# Squares built from the electrons' equations of motion: H₄⁻ as a rhombus with sides of 1.45 Å and an angle of 55° at atoms 1 and 3

H₄⁻, as a rhombus with sides of 1.45 Å and an angle of 55° at atoms 1 and 3. We keep all 5 electrons, in 4 atom-centred combinations of ROHF/cc-pVDZ orbitals of the doublet. They are 1 = s(H1), 2 = s(H2), 3 = s(H3), 4 = s(H4). Only the Coulomb integrals (pp|qq) are kept, and the mean field of the others is included in h.

H = Σ h_pq E_pq + ½ Σ (pq|rs) (E_pq E_rs − δ_qr E_ps), where E_pq = a†_p↑ a_q↑ + a†_p↓ a_q↓. It is defined by these rounded integrals, in units of 10 millihartree, with h_pq = h_qp and (pq|rs) = (qp|rs) = (rs|pq). Any others are zero.
h11 = −135, h22 = −148, h33 = −135, h44 = −148, h12 = −12, h13 = 6, h14 = −12, h23 = −12, h24 = −7, h34 = −12
(11|11) = 62, (11|22) = 32, (11|33) = 20, (11|44) = 32, (22|22) = 60, (22|33) = 32, (22|44) = 32, (33|33) = 62, (33|44) = 32, (44|44) = 60

Proved bounds are rounded outwards, and the gaps between them come from the printed numbers. Means, estimates and other approximate numbers below are rounded one at a time, so a list of them can miss its exact total in the last digit, and one that shows as zero may just be small. The bounds and gains that are used to compare choices come from unrounded coefficients, so a proof with rounded ones can differ from them. Choices that are combined are tuned again together, so their gains do not simply add.

The aim is to bound the lowest energy E of 5 electrons from below, with one pair of squares for each spin orbital. Write a1 = a_1↑, s1↓ = 2 a†_1↓ a_1↓ − 1, z1 = E_11 − 1, T12 = E_12 + E_21 and |A|² = A†A. In these terms,
H = −386 − 20 z1 − 22 z2 − 20 z3 − 22 z4 − 12 T12 + 6 T13 − 12 T14 − 12 T23 − 7 T24 − 12 T34 + 31 z1² + 30 z2² + 31 z3² + 30 z4² + 32 z1 z2 + 20 z1 z3 + 32 z1 z4 + 32 z2 z3 + 32 z2 z4 + 32 z3 z4

## A trial state

For an upper bound use a Gutzwiller state ψ. Start from the determinant with these molecular orbitals, given as unnormalized combinations of orbitals 1 to 4:
two electrons in each of (20, 9, −4, 9) and (−4, 9, 20, 9)
one up electron in (0, 1, 0, −1)
Expand it in occupations of the original orbitals, and multiply each term by g_p for every doubly occupied p, with g = (0.6, 0.7, 0.6, 0.7).
Summing exactly over its determinants gives, after rounding,
⟨z⟩ ≈ (0.36, 0.14, 0.36, 0.14), with the variances (0.33, 0.28, 0.33, 0.28)
⟨T12⟩ ≈ 0.92, ⟨T13⟩ ≈ −1.19, ⟨T14⟩ ≈ 0.92, ⟨T23⟩ ≈ 0.92, ⟨T24⟩ ≈ 0.28, ⟨T34⟩ ≈ 0.92
and E ≤ −421.20.

## The squares

The commutator [a_p, H] is a sum of hops h_pq a_q, plus a_p times the potential of the other electrons. Take an operator of that form, with adjustable coefficients:
B_p = (φ_p + Δ_p s_p↓) a_p + Σ f_pq a_q, with φ_p = v_p + Σ Λ_pq z_q, and both sums over q ≠ p.
If B_p were exactly [a_p, H − μN], and removing an electron from p and adding one to it each cost a sharp energy w, measured from the chemical potential μ, then w a_p + B_p and w a_p† − B_p† would both annihilate the ground state. Scaling w and B_p together only changes the weight of their squares, so our w needn't be that energy. So let G_p be (|w a_p + B_p|² + |w a_p† − B_p†|²)/4w, plus the same with the spins exchanged. Its terms with six fermion operators cancel, and expanding gives
G_p = w/2 + ½ Σ f_pq (1 − Λ_pq/2w) T_pq + Δ_p (2 z_p² − 1) + (1 + Δ_p/w) φ_p z_p + (Σ f_pq² + Δ_p² + φ_p²)/2w ≥ 0.
We allow an f_pq only where h_pq isn't zero. Then f_pq + f_qp ≈ 2 h_pq would pay for a whole hop, though it is usually best to pay for only part. Each Δ_p takes 2 Δ_p z_p² out of the repulsion, and the constant is least when w² ≈ Σ f_pq² + Δ_p² + v_p². Whatever hopping is left over can still be bounded by filling levels, and whatever repulsion is left over can be dropped, so long as it stays positive.

## Using only each orbital's own repulsion

Begin with every Λ = 0. For charges that add up to zero, the repulsion is at least about 11.5 Σ z², so equal Δ could be at most about 5.8. Tuning all the coefficients numerically, and keeping the best of five attempts after rounding, gives
w1 = 21.8, B1 = (−9.1 + 10.4 s1↓) a1 − 10.7 a2 + 10.5 a3 − 10.7 a4
w2 = 1.3, B2 = (−0.5 + 0.9 s2↓) a2 − 0.6 a1 − 0.6 a3
w3 = 21.8, B3 = (−9.1 + 10.4 s3↓) a3 + 10.5 a1 − 10.7 a2 − 10.7 a4
w4 = 1.3, B4 = (−0.5 + 0.9 s4↓) a4 − 0.6 a1 − 0.6 a3

Expanded and rounded, without the terms that round to zero, these give
G1 ≈ 12.7 − 13.4 z1 − 5.4 T12 + 5.3 T13 − 5.4 T14 + 20.8 z1²
G2 ≈ 0.4 − 0.8 z2 − 0.3 T12 − 0.3 T23 + 1.8 z2²
G3 ≈ 12.7 − 13.4 z3 + 5.3 T13 − 5.4 T23 − 5.4 T34 + 20.8 z3²
G4 ≈ 0.4 − 0.8 z4 − 0.3 T14 − 0.3 T34 + 1.8 z4²

What the unrounded G leave is
H − Σ G ≈ −412.2 − 6.6 z1 − 21.2 z2 − 6.6 z3 − 21.2 z4 − 6.4 T12 − 4.5 T13 − 6.4 T14 − 6.4 T23 − 7 T24 − 6.4 T34 + 10.2 z1² + 28.2 z2² + 10.2 z3² + 28.2 z4² + 32 z1 z2 + 20 z1 z3 + 32 z1 z4 + 32 z2 z3 + 32 z2 z4 + 32 z3 z4
Exact elimination shows that its quadratic part W(z), before rounding, is nonnegative for charges that add up to zero, so we can drop the square W(z − m), with the tuned centre m = (0.13, 0.37, 0.13, 0.37), which has the same sum as z. With the unrounded coefficients, that leaves a constant of at least −515.63 and a matrix of terms in the E_pq whose eigenvalues, rounded down, are 2.43, 26.87, 26.87 and 28.31. Filling the lowest gives E ≥ −515.63 + 2·2.43 + 2·26.87 + 26.87 = −430.16.

The lower bound is at most 8.96 below the upper bound. Evaluating each nonnegative part in ψ shows where that slack lies.

| part | slack |
| --- | --- |
| G1 | 1.29 |
| G2 | 0.32 |
| G3 | 1.29 |
| G4 | 0.32 |
| the dropped square W(z − m) | 4.85 |
| the one-electron part, above its minimum | 0.88 |
| rounding of the total and of the rows above | 0.01 |

## Adding the other orbitals' charges

The Δ are limited by the patterns of charges on which W nearly vanishes, and it is smallest on about (−0.6, −0.2, 1.0, −0.2). These squares make each charge fluctuate, but say nothing about how different charges are correlated, so the bound acts as if they fluctuated together in the cheapest way. A term Λ_pq lets G_p limit the covariance of z_p and z_q, so it should help most where the covariance that the bound assumes is furthest from that in ψ. The table has every pair. The last column is the gain from allowing that pair's two Λ (computed, allowing several squares for each orbital, and not proved).

| pair | covariance that the bound assumes | in ψ | gain |
| --- | --- | --- | --- |
| 1–2 | −0.14 | −0.09 | 0.31 |
| 1–3 | 0.04 | −0.14 | 1.22 |
| 1–4 | −0.14 | −0.09 | 0.31 |
| 2–3 | −0.14 | −0.09 | 0.31 |
| 2–4 | 0.14 | −0.10 | 1.32 |
| 3–4 | −0.14 | −0.09 | 0.31 |

A pair can help with others though not alone, so we start from all those in the table, and leave out each in turn, smallest gain first, if 90% of their combined gain remains. With several squares still allowed, all the pairs in the table would together gain about 1.46, and 1–3 and 2–4 alone give 1.46 of that. Tuning again as before, with just one G for each orbital, gives
w1 = 19.7, B1 = (−7.8 + 9.3 s1↓ − 1.5 z3) a1 − 9.6 a2 + 10.1 a3 − 9.6 a4
w2 = 6.9, B2 = (−2.1 + 4.9 s2↓ − 2.2 z4) a2 − 3.3 a1 − 3.3 a3 − 0.1 a4
w3 = 19.7, B3 = (−7.8 + 9.3 s3↓ − 1.5 z1) a3 + 10.1 a1 − 9.6 a2 − 9.6 a4
w4 = 6.9, B4 = (−2.1 + 4.9 s4↓ − 2.2 z2) a4 − 3.3 a1 − 0.1 a2 − 3.3 a3

Expanded and rounded, without the terms that round to zero, these give
G1 ≈ 11.6 − 11.5 z1 + 0.6 z3 − 4.8 T12 + 5.2 T13 − 4.8 T14 + 18.6 z1² + 0.1 z3² − 2.2 z1 z3
G2 ≈ 2.2 − 3.6 z2 + 0.7 z4 − 1.7 T12 − 1.7 T23 − 0.1 T24 + 9.8 z2² + 0.4 z4² − 3.8 z2 z4
G3 ≈ 11.6 + 0.6 z1 − 11.5 z3 + 5.2 T13 − 4.8 T23 − 4.8 T34 + 0.1 z1² + 18.6 z3² − 2.2 z1 z3
G4 ≈ 2.2 + 0.7 z2 − 3.6 z4 − 1.7 T14 − 0.1 T24 − 1.7 T34 + 0.4 z2² + 9.8 z4² − 3.8 z2 z4

What the unrounded G leave is
H − Σ G ≈ −413.5 − 9.1 z1 − 19.1 z2 − 9.1 z3 − 19.1 z4 − 5.6 T12 − 4.5 T13 − 5.6 T14 − 5.6 T23 − 6.9 T24 − 5.6 T34 + 12.3 z1² + 19.8 z2² + 12.3 z3² + 19.8 z4² + 32 z1 z2 + 24.4 z1 z3 + 32 z1 z4 + 32 z2 z3 + 39.5 z2 z4 + 32 z3 z4
Exact elimination shows that its quadratic part W(z), before rounding, is nonnegative for charges that add up to zero, so we can drop the square W(z − m), with the tuned centre m = (0.14, 0.36, 0.14, 0.36), which has the same sum as z. With the unrounded coefficients, that leaves a constant of at least −509.59 and a matrix of terms in the E_pq whose eigenvalues, rounded down, are 2.56, 25.27, 25.28 and 25.28. Filling the lowest gives E ≥ −509.59 + 2·2.56 + 2·25.27 + 25.28 = −428.65.

The lower bound is at most 7.45 below the upper bound. Evaluating each nonnegative part in ψ shows where that slack lies.

| part | slack |
| --- | --- |
| G1 | 1.16 |
| G2 | 2.12 |
| G3 | 1.16 |
| G4 | 2.12 |
| the dropped square W(z − m) | 0.14 |
| the one-electron part, above its minimum | 0.73 |
| rounding of the total and of the rows above | 0.02 |

## Result

So −428.65 ≤ E ≤ −421.20 is proved for this Hamiltonian. The window is 7.45 wide (about 75 millihartree). Diagonalizing in floating point gives E ≈ −421.60, which isn't part of the proof.

# The same method for H₄⁻ as a rhombus with sides of 1.45 Å and an angle of 70° at atoms 1 and 3

H₄⁻, as a rhombus with sides of 1.45 Å and an angle of 70° at atoms 1 and 3. We keep all 5 electrons, in 4 atom-centred combinations of ROHF/cc-pVDZ orbitals of the doublet. They are 1 = s(H1), 2 = s(H2), 3 = s(H3), 4 = s(H4). Only the Coulomb integrals (pp|qq) are kept, and the mean field of the others is included in h.

H = Σ h_pq E_pq + ½ Σ (pq|rs) (E_pq E_rs − δ_qr E_ps), where E_pq = a†_p↑ a_q↑ + a†_p↓ a_q↓. It is defined by these rounded integrals, in units of 10 millihartree, with h_pq = h_qp and (pq|rs) = (qp|rs) = (rs|pq). Any others are zero.
h11 = −136, h22 = −144, h33 = −136, h44 = −144, h12 = −13, h13 = 5, h14 = −13, h23 = −13, h24 = −1, h34 = −13
(11|11) = 62, (11|22) = 32, (11|33) = 21, (11|44) = 32, (22|22) = 63, (22|33) = 32, (22|44) = 28, (33|33) = 62, (33|44) = 32, (44|44) = 63

The aim is to bound the lowest energy E of 5 electrons from below, with one pair of squares for each spin orbital. Write a1 = a_1↑, s1↓ = 2 a†_1↓ a_1↓ − 1, z1 = E_11 − 1, T12 = E_12 + E_21 and |A|² = A†A. In these terms,
H = −383 − 20 z1 − 20.5 z2 − 20 z3 − 20.5 z4 − 13 T12 + 5 T13 − 13 T14 − 13 T23 − T24 − 13 T34 + 31 z1² + 31.5 z2² + 31 z3² + 31.5 z4² + 32 z1 z2 + 21 z1 z3 + 32 z1 z4 + 32 z2 z3 + 28 z2 z4 + 32 z3 z4

## A trial state

For an upper bound use a Gutzwiller state ψ. Start from the determinant with these molecular orbitals, given as unnormalized combinations of orbitals 1 to 4:
two electrons in each of (5, 2, −1, 2) and (−1, 2, 5, 2)
one up electron in (0, 1, 0, −1)
Expand it in occupations of the original orbitals, and multiply each term by g_p for every doubly occupied p, with g = (0.65, 0.65, 0.65, 0.65).
Summing exactly over its determinants gives, after rounding,
⟨z⟩ ≈ (0.45, 0.05, 0.45, 0.05), with the variances (0.32, 0.27, 0.32, 0.27)
⟨T12⟩ ≈ 0.95, ⟨T13⟩ ≈ −1.06, ⟨T14⟩ ≈ 0.95, ⟨T23⟩ ≈ 0.95, ⟨T24⟩ ≈ 0.10, ⟨T34⟩ ≈ 0.95
and E ≤ −417.98.

## Using only each orbital's own repulsion

Begin with every Λ = 0. For charges that add up to zero, the repulsion is at least about 11.5 Σ z², so equal Δ could be at most about 5.8. Tuning all the coefficients numerically, and keeping the best of five attempts after rounding, gives
w1 = 17.3, B1 = (−7.7 + 10.2 s1↓) a1 − 8.7 a2 + 5.6 a3 − 8.7 a4
w2 = 1.8, B2 = (−0.6 + 1.2 s2↓) a2 − 0.9 a1 − 0.9 a3 + 0.3 a4
w3 = 17.3, B3 = (−7.7 + 10.2 s3↓) a3 + 5.6 a1 − 8.7 a2 − 8.7 a4
w4 = 1.8, B4 = (−0.6 + 1.2 s4↓) a4 − 0.9 a1 + 0.3 a2 − 0.9 a3

Expanded and rounded, without the terms that round to zero, these give
G1 ≈ 8.5 − 12.2 z1 − 4.4 T12 + 2.8 T13 − 4.4 T14 + 20.4 z1²
G2 ≈ 0.7 − z2 − 0.5 T12 − 0.5 T23 + 0.2 T24 + 2.4 z2²
G3 ≈ 8.5 − 12.2 z3 + 2.8 T13 − 4.4 T23 − 4.4 T34 + 20.4 z3²
G4 ≈ 0.7 − z4 − 0.5 T14 + 0.2 T24 − 0.5 T34 + 2.4 z4²

What the unrounded G leave is
H − Σ G ≈ −401.3 − 7.8 z1 − 19.5 z2 − 7.8 z3 − 19.5 z4 − 8.2 T12 − 0.6 T13 − 8.2 T14 − 8.2 T23 − 1.3 T24 − 8.2 T34 + 10.6 z1² + 29.1 z2² + 10.6 z3² + 29.1 z4² + 32 z1 z2 + 21 z1 z3 + 32 z1 z4 + 32 z2 z3 + 28 z2 z4 + 32 z3 z4
Exact elimination shows that its quadratic part W(z), before rounding, is nonnegative for charges that add up to zero, so we can drop the square W(z − m), with the tuned centre m = (0.15, 0.35, 0.15, 0.35), which has the same sum as z. With the unrounded coefficients, that leaves a constant of at least −501.97 and a matrix of terms in the E_pq whose eigenvalues, rounded down, are 3.25, 21.56, 21.57 and 36.08. Filling the lowest gives E ≥ −501.97 + 2·3.25 + 2·21.56 + 21.57 = −430.78.

The lower bound is at most 12.80 below the upper bound.

| part | slack |
| --- | --- |
| G1 | 2.44 |
| G2 | 0.44 |
| G3 | 2.44 |
| G4 | 0.44 |
| the dropped square W(z − m) | 5.37 |
| the one-electron part, above its minimum | 1.66 |
| rounding of the total and of the rows above | 0.01 |

## Adding the other orbitals' charges

The Δ are limited by the patterns of charges on which W nearly vanishes, and it is smallest on about (−0.3, −0.3, 1.0, −0.3). The table has every pair. The last column is the gain from allowing that pair's two Λ (computed, allowing several squares for each orbital, and not proved).

| pair | covariance that the bound assumes | in ψ | gain |
| --- | --- | --- | --- |
| 1–2 | −0.16 | −0.10 | 0.71 |
| 1–3 | 0.13 | −0.13 | 1.92 |
| 1–4 | −0.16 | −0.10 | 0.71 |
| 2–3 | −0.16 | −0.10 | 0.71 |
| 2–4 | 0.16 | −0.08 | 1.97 |
| 3–4 | −0.16 | −0.10 | 0.71 |

A pair can help with others though not alone, so we start from all those in the table, and leave out each in turn, smallest gain first, if 90% of their combined gain remains. With several squares still allowed, all the pairs in the table would together gain about 2.23, and 1–3 and 2–4 alone give 2.23 of that. Tuning again as before, with just one G for each orbital, gives
w1 = 15.5, B1 = (−6.3 + 8.5 s1↓ − 2.1 z3) a1 − 7.7 a2 + 6.1 a3 − 7.7 a4
w2 = 9.4, B2 = (−2.8 + 6.4 s2↓ − 2.5 z4) a2 − 4.7 a1 − 4.7 a3 + 1.4 a4
w3 = 15.5, B3 = (−6.3 + 8.5 s3↓ − 2.1 z1) a3 + 6.1 a1 − 7.7 a2 − 7.7 a4
w4 = 9.4, B4 = (−2.8 + 6.4 s4↓ − 2.5 z2) a4 − 4.7 a1 + 1.4 a2 − 4.7 a3

Expanded and rounded, without the terms that round to zero, these give
G1 ≈ 7.9 − 9.8 z1 + 0.9 z3 − 3.9 T12 + 3.3 T13 − 3.9 T14 + 17 z1² + 0.1 z3² − 3.3 z1 z3
G2 ≈ 3.4 − 4.7 z2 + 0.7 z4 − 2.4 T12 − 2.4 T23 + 0.8 T24 + 12.8 z2² + 0.3 z4² − 4.2 z2 z4
G3 ≈ 7.9 + 0.9 z1 − 9.8 z3 + 3.3 T13 − 3.9 T23 − 3.9 T34 + 0.1 z1² + 17 z3² − 3.3 z1 z3
G4 ≈ 3.4 + 0.7 z2 − 4.7 z4 − 2.4 T14 + 0.8 T24 − 2.4 T34 + 0.3 z2² + 12.8 z4² − 4.2 z2 z4

What the unrounded G leave is
H − Σ G ≈ −405.5 − 11.1 z1 − 16.5 z2 − 11.1 z3 − 16.5 z4 − 6.8 T12 − 1.5 T13 − 6.8 T14 − 6.8 T23 − 2.6 T24 − 6.8 T34 + 13.9 z1² + 18.4 z2² + 13.9 z3² + 18.4 z4² + 32 z1 z2 + 27.5 z1 z3 + 32 z1 z4 + 32 z2 z3 + 36.4 z2 z4 + 32 z3 z4
Exact elimination shows that its quadratic part W(z), before rounding, is nonnegative for charges that add up to zero, so we can drop the square W(z − m), with the tuned centre m = (0.46, 0.04, 0.46, 0.04), which has the same sum as z. With the unrounded coefficients, that leaves a constant of at least −485.01 and a matrix of terms in the E_pq whose eigenvalues, rounded down, are 0.65, 18.37, 18.41 and 27.93. Filling the lowest gives E ≥ −485.01 + 2·0.65 + 2·18.37 + 18.41 = −428.56.

The lower bound is at most 10.58 below the upper bound.

| part | slack |
| --- | --- |
| G1 | 1.89 |
| G2 | 2.69 |
| G3 | 1.89 |
| G4 | 2.69 |
| the dropped square W(z − m) | 0.14 |
| the one-electron part, above its minimum | 1.29 |
| rounding of the total and of the rows above | −0.01 |

## Result

So −428.56 ≤ E ≤ −417.98 is proved for this Hamiltonian. The window is 10.58 wide (about 106 millihartree). Diagonalizing in floating point gives E ≈ −418.48, which isn't part of the proof.

# The same method for H₄⁻ as a rhombus with sides of 1.45 Å and an angle of 85° at atoms 1 and 3

H₄⁻, as a rhombus with sides of 1.45 Å and an angle of 85° at atoms 1 and 3. We keep all 5 electrons, in 4 atom-centred combinations of ROHF/cc-pVDZ orbitals of the doublet. They are 1 = s(H1), 2 = s(H2), 3 = s(H3), 4 = s(H4). Only the Coulomb integrals (pp|qq) are kept, and the mean field of the others is included in h.

H = Σ h_pq E_pq + ½ Σ (pq|rs) (E_pq E_rs − δ_qr E_ps), where E_pq = a†_p↑ a_q↑ + a†_p↓ a_q↓. It is defined by these rounded integrals, in units of 10 millihartree, with h_pq = h_qp and (pq|rs) = (qp|rs) = (rs|pq). Any others are zero.
h11 = −138, h22 = −140, h33 = −138, h44 = −140, h12 = −13, h13 = 3, h14 = −13, h23 = −13, h24 = 2, h34 = −13
(11|11) = 61, (11|22) = 32, (11|33) = 23, (11|44) = 32, (22|22) = 64, (22|33) = 32, (22|44) = 25, (33|33) = 61, (33|44) = 32, (44|44) = 64

The aim is to bound the lowest energy E of 5 electrons from below, with one pair of squares for each spin orbital. Write a1 = a_1↑, s1↓ = 2 a†_1↓ a_1↓ − 1, z1 = E_11 − 1, T12 = E_12 + E_21 and |A|² = A†A. In these terms,
H = −380 − 20.5 z1 − 19 z2 − 20.5 z3 − 19 z4 − 13 T12 + 3 T13 − 13 T14 − 13 T23 + 2 T24 − 13 T34 + 30.5 z1² + 32 z2² + 30.5 z3² + 32 z4² + 32 z1 z2 + 23 z1 z3 + 32 z1 z4 + 32 z2 z3 + 25 z2 z4 + 32 z3 z4

## A trial state

For an upper bound use a Gutzwiller state ψ. Start from the determinant with these molecular orbitals, given as unnormalized combinations of orbitals 1 to 4:
two electrons in each of (5, 2, −1, 2) and (−1, 2, 5, 2)
one up electron in (0, 1, 0, −1)
Expand it in occupations of the original orbitals, and multiply each term by g_p for every doubly occupied p, with g = (0.7, 0.6, 0.7, 0.6).
Summing exactly over its determinants gives, after rounding,
⟨z⟩ ≈ (0.49, 0.01, 0.49, 0.01), with the variances (0.32, 0.26, 0.32, 0.26)
⟨T12⟩ ≈ 0.95, ⟨T13⟩ ≈ −1.00, ⟨T14⟩ ≈ 0.95, ⟨T23⟩ ≈ 0.95, ⟨T24⟩ ≈ 0.02, ⟨T34⟩ ≈ 0.95
and E ≤ −412.84.

## Using only each orbital's own repulsion

Begin with every Λ = 0. For charges that add up to zero, the repulsion is at least about 11.25 Σ z², so equal Δ could be at most about 5.6. Tuning all the coefficients numerically, and keeping the best of five attempts after rounding, gives
w1 = 12.5, B1 = (−5.8 + 7.8 s1↓) a1 − 6.2 a2 + 3.1 a3 − 6.2 a4
w2 = 5.2, B2 = (−1.8 + 3.3 s2↓) a2 − 2.6 a1 − 2.6 a3 + 1.3 a4
w3 = 12.5, B3 = (−5.8 + 7.8 s3↓) a3 + 3.1 a1 − 6.2 a2 − 6.2 a4
w4 = 5.2, B4 = (−1.8 + 3.3 s4↓) a4 − 2.6 a1 + 1.3 a2 − 2.6 a3

Expanded and rounded, without the terms that round to zero, these give
G1 ≈ 5.7 − 9.4 z1 − 3.1 T12 + 1.6 T13 − 3.1 T14 + 15.6 z1²
G2 ≈ 2.1 − 2.9 z2 − 1.3 T12 − 1.3 T23 + 0.7 T24 + 6.6 z2²
G3 ≈ 5.7 − 9.4 z3 + 1.6 T13 − 3.1 T23 − 3.1 T34 + 15.6 z3²
G4 ≈ 2.1 − 2.9 z4 − 1.3 T14 + 0.7 T24 − 1.3 T34 + 6.6 z4²

What the unrounded G leave is
H − Σ G ≈ −395.6 − 11.1 z1 − 16.1 z2 − 11.1 z3 − 16.1 z4 − 8.6 T12 − 0.1 T13 − 8.6 T14 − 8.6 T23 + 0.7 T24 − 8.6 T34 + 14.9 z1² + 25.4 z2² + 14.9 z3² + 25.4 z4² + 32 z1 z2 + 23 z1 z3 + 32 z1 z4 + 32 z2 z3 + 25 z2 z4 + 32 z3 z4
Exact elimination shows that its quadratic part W(z), before rounding, is nonnegative for charges that add up to zero, so we can drop the square W(z − m), with the tuned centre m = (0.21, 0.29, 0.21, 0.29), which has the same sum as z. With the unrounded coefficients, that leaves a constant of at least −487.99 and a matrix of terms in the E_pq whose eigenvalues, rounded down, are 2.04, 18.66, 18.66 and 36.48. Filling the lowest gives E ≥ −487.99 + 2·2.04 + 2·18.66 + 18.66 = −427.93.

The lower bound is at most 15.09 below the upper bound.

| part | slack |
| --- | --- |
| G1 | 2.34 |
| G2 | 1.34 |
| G3 | 2.34 |
| G4 | 1.34 |
| the dropped square W(z − m) | 5.78 |
| the one-electron part, above its minimum | 1.96 |
| rounding of the total and of the rows above | −0.01 |

## Adding the other orbitals' charges

The Δ are limited by the patterns of charges on which W nearly vanishes, and it is smallest on about (1.0, −1.0, 1.0, −1.0). The table has every pair. The last column is the gain from allowing that pair's two Λ (computed, allowing several squares for each orbital, and not proved).

| pair | covariance that the bound assumes | in ψ | gain |
| --- | --- | --- | --- |
| 1–2 | −0.17 | −0.10 | 1.17 |
| 1–3 | 0.17 | −0.13 | 2.44 |
| 1–4 | −0.17 | −0.10 | 1.17 |
| 2–3 | −0.17 | −0.10 | 1.17 |
| 2–4 | 0.17 | −0.07 | 2.55 |
| 3–4 | −0.17 | −0.10 | 1.17 |

A pair can help with others though not alone, so we start from all those in the table, and leave out each in turn, smallest gain first, if 90% of their combined gain remains. With several squares still allowed, all the pairs in the table would together gain about 2.83, and 2–4 alone gives 2.55 of that. Tuning again as before, with just one G for each orbital, gives
w1 = 15.5, B1 = (−7.4 + 9.4 s1↓) a1 − 7.8 a2 + 4.3 a3 − 7.8 a4
w2 = 7.8, B2 = (−1.6 + 4.9 s2↓ − 4.9 z4) a2 − 3.9 a1 − 3.9 a3 + 2.3 a4
w3 = 15.5, B3 = (−7.4 + 9.4 s3↓) a3 + 4.3 a1 − 7.8 a2 − 7.8 a4
w4 = 7.8, B4 = (−1.6 + 4.9 s4↓ − 4.9 z2) a4 − 3.9 a1 + 2.3 a2 − 3.9 a3

Expanded and rounded, without the terms that round to zero, these give
G1 ≈ 7.5 − 11.9 z1 − 3.9 T12 + 2.2 T13 − 3.9 T14 + 18.8 z1²
G2 ≈ 3 − 2.6 z2 + z4 − 2 T12 − 2 T23 + 1.5 T24 + 9.8 z2² + 1.5 z4² − 8 z2 z4
G3 ≈ 7.5 − 11.9 z3 + 2.2 T13 − 3.9 T23 − 3.9 T34 + 18.8 z3²
G4 ≈ 3 + z2 − 2.6 z4 − 2 T14 + 1.5 T24 − 2 T34 + 1.5 z2² + 9.8 z4² − 8 z2 z4

What the unrounded G leave is
H − Σ G ≈ −401 − 8.6 z1 − 17.4 z2 − 8.6 z3 − 17.4 z4 − 7.2 T12 − 1.3 T13 − 7.2 T14 − 7.2 T23 − T24 − 7.2 T34 + 11.7 z1² + 20.7 z2² + 11.7 z3² + 20.7 z4² + 32 z1 z2 + 23 z1 z3 + 32 z1 z4 + 32 z2 z3 + 41 z2 z4 + 32 z3 z4
Exact elimination shows that its quadratic part W(z), before rounding, is nonnegative for charges that add up to zero, so we can drop the square W(z − m), with the tuned centre m = (0.11, 0.39, 0.11, 0.39), which has the same sum as z. With the unrounded coefficients, that leaves a constant of at least −505.89 and a matrix of terms in the E_pq whose eigenvalues, rounded down, are 6.12, 22.75, 22.75 and 34.73. Filling the lowest gives E ≥ −505.89 + 2·6.12 + 2·22.75 + 22.75 = −425.4.

The lower bound is at most 12.56 below the upper bound.

| part | slack |
| --- | --- |
| G1 | 2.59 |
| G2 | 2.76 |
| G3 | 2.59 |
| G4 | 2.76 |
| the dropped square W(z − m) | 0.31 |
| the one-electron part, above its minimum | 1.54 |
| rounding of the total and of the rows above | 0.01 |

## Result

So −425.40 ≤ E ≤ −412.84 is proved for this Hamiltonian. The window is 12.56 wide (about 126 millihartree). Diagonalizing in floating point gives E ≈ −413.35, which isn't part of the proof.